The dipole moment μ_y of vinyl acetate from energy bounds alone

Vinyl acetate, C₄H₆O₂, has the SMILES C=COC(C)=O, whose order numbers its heavy atoms. Its heavy atoms are held planar, with these (x, y, z) in Å and their images under x → −x: C1 (0, 0.03, −2.55), C2 (0, 0.57, −1.34), O3 (0, −0.24, −0.22), C4 (0, 0.36, 1.01), C5 (0, −0.68, 2.10), O6 (0, 1.56, 1.17), H on C1 (0, −1.05, −2.70), H on C1 (0, 0.67, −3.43), H on C5 (0.88, −1.32, 2.01), H on C5 (0, −0.19, 3.07). The other hydrogens lie on the outer bisectors, with C–H = 1.09 Å. π means odd in x. Ĥ is the Coulomb Hamiltonian of 8 π electrons (38 more are frozen) in 7 orbitals: π₁² π₂² π₃² π₄² of Hartree–Fock (RHF) in cc-pVDZ, and the 3 virtual π combinations closest to the STO-3G space. Its rounded integrals define a finite-basis problem, not the continuum one. Energies are in mEh, with totals counted from E(RHF) = −304.703 Eh. The Fock levels are π₁ −662 (41% on O3), π₂ −575 (38% on C5), π₃ −498 (58% on O6), π₄ −361 (50% on C1), π₅ 233 (51% on C4), π₆ 305 (43% on C2) and π₇ 631 (49% on H). Percentages are uncertified weights of orbitals on atoms (all H together) and, below, of vectors in excitations i → a of the RHF determinant (only the largest are listed).

ψ is the lowest of 490 ¹A′ states (in Cs), and A is the dipole moment μ_y, Σqy over all charges q, about the centre of nuclear charge (in D). Operators are projected on these states. Enclose ⟨A⟩ in ψ from the concavity of the lowest energy of Ĥ + λA, using a sharp floor under the second level and these trial states, found anew at each λ in fixed orbitals: Ritz vectors in the Hartree–Fock determinant's Krylov spaces. Bounds are rounded outwards. Widths are taken from the printed bounds; other table entries, intermediate steps and diagnostics use unrounded values.

As exceptions, the worked example's bounds on ⟨A⟩, its δ, each λ* and ratios quoted in the text come from the printed numbers. The Ritz bound U is rounded up, and Temple's L down.

Shell by shell, RHF gives −6.958 (frozen electrons) + 2×1.127 (π₁) + 2×4.553 (π₂) − 2×3.079 (π₃) − 2×0.057 (π₄) ≈ −1.87. A's spectrum lies between A₋ = −22.4 and A₊ = 23. With ψ as a trial state, the lowest ¹A′ level of Ĥ + λ(A + 1.9) obeys E₀(λ) ≤ E₀(0) + λ(⟨A⟩ + 1.9). So ⟨A⟩ is enclosed by a Ritz bound U ≥ E₀(0) and Temple's L = E − σ²/(β − E) ≤ E₀(±λ), where E and σ are a trial state's mean energy and spread. β is the second level (at λ = 0, 76% π₄ → π₅) rounded down, and is proved by an untimed Cholesky factorization after lifting the lowest state. λ is in mEh per D.

Krylov 4 (4 functions) has U = −56.75. At λ = 5, L = −55.726 − 19.533²/(340 + 55.726) ≈ −56.70, so ⟨A⟩ ≥ −1.9 + (−56.70 + 56.75)/5 ≈ −1.89. At λ = −5, L = −59.672 − 24.706²/(350 + 59.672) ≈ −61.17, so ⟨A⟩ ≤ −1.9 + (−56.75 + 61.17)/5 ≈ −1.01.
λ | E | σ | β | L | ⟨A⟩
−20 | −79.72 | 35.6 | 349 | −82.68 | ≤ −0.60
−10 | −64.49 | 28.3 | 353 | −66.41 | ≤ −0.93
−5 | −59.67 | 24.7 | 350 | −61.17 | ≤ −1.01
−2 | −57.69 | 22.7 | 348 | −58.97 | ≤ −0.79
−1 | −57.18 | 22.1 | 347 | −58.40 | ≤ −0.25
0 | −56.75 | 21.5 | 346 | −57.91 | –
1 | −56.39 | 21.0 | 345 | −57.50 | ≥ −2.65
2 | −56.11 | 20.6 | 344 | −57.17 | ≥ −2.11
5 | −55.73 | 19.5 | 340 | −56.70 | ≥ −1.89
10 | −56.59 | 19.4 | 331 | −57.57 | ≥ −1.99
20 | −64.03 | 25.7 | 308 | −65.81 | ≥ −2.36

Summed over excited states, the uncertified curvature −E₀″(0) is χ = 2×2.02²/404 (76% π₄ → π₅) + 2×1.33²/461 (40% π₄ → π₆) + 2×1.43²/487 (43% π₄ → π₆) + 2×2.06²/511 (23% π₃ π₄ → π₅ π₆) + … ≈ 0.0780. If the uncertainty δ = U − L(0) = 1.16 and χ stayed constant, ±λ would give a width of 2δ/λ + χλ, which is least, 0.85, at λ* = √(2.32/0.0780) ≈ 5.5. Of the actual 0.88, rounding aside, about 45% comes from curvature, 38% from the errors of L and the rest from the error of U. Upper bounds E cannot replace L: doing so at λ = ±0.5 would claim [−1.5244, −1.4865], and miss the true −1.4779.

For each trial space, trying round λ in a range set by λ*, the excitation gap and A's spread, and with the width in units of 0.392, the distance from RHF's −1.870 to the uncertified true −1.478:
trial | dimension | ms each | δ | λ* | best λ tried | lower | upper | width
RHF | 1 | <0.1 | 160 | 64 | ±20 | −13 | 8 | 54
Krylov 2 | 2 | 0.3 | 25 | 25 | ±20 | −3.7 | 1.1 | 12
Krylov 4 | 4 | 0.6 | 1.2 | 5.5 | ±5 | −1.89 | −1.01 | 2.2
Krylov 6 | 6 | 0.8 | 0.10 | 1.6 | ±2 | −1.60 | −1.34 | 0.66
Krylov 8 | 8 | 1 | 0.012 | 0.55 | ±0.5 | −1.521 | −1.434 | 0.22
Krylov 12 | 12 | 2 | 8.5×10⁻⁵ | 0.047 | ±0.05 | −1.4816 | −1.4742 | 0.019

From Krylov 4 to Krylov 12, δ shrinks 14000-fold and the width 120-fold. The RHF value, −1.87016, is first excluded by Krylov 6, and Krylov 12 proves that correlation in this space raises ⟨A⟩ by 0.3885 to 0.3960 D. ⟨A⟩ is negative, as Krylov 4 is the first to prove. Of the uncertified shift, 0.392, changes of occupation (chiefly π₁ −0.013, π₃ −0.041, π₄ −0.061, π₅ +0.055 and π₆ +0.060) supply 0.027. The other 0.365 is off-diagonal, A_pq times the density matrix, with its largest terms from π₃–π₅ (2×2.38×0.0452 ≈ 0.22), π₁–π₃ (2×3.02×0.0141 ≈ 0.085) and π₃–π₆ (2×1.46×0.0139 ≈ 0.041).

Varying C4–C5 (moving its two sides rigidly), with new orbitals, Krylov 12 gives:
C4–C5 | RHF value | β − U | δ | λ | lower | upper
1.30 Å | −1.99 | 401 | 7.1×10⁻⁵ | ±0.05 | −1.5792 | −1.5719
1.51 Å | −1.87 | 403 | 8.5×10⁻⁵ | ±0.05 | −1.4816 | −1.4742
1.70 Å | −1.86 | 403 | 9.0×10⁻⁵ | ±0.05 | −1.4889 | −1.4815
1.80 Å | −1.89 | 403 | 9.0×10⁻⁵ | ±0.05 | −1.5195 | −1.5121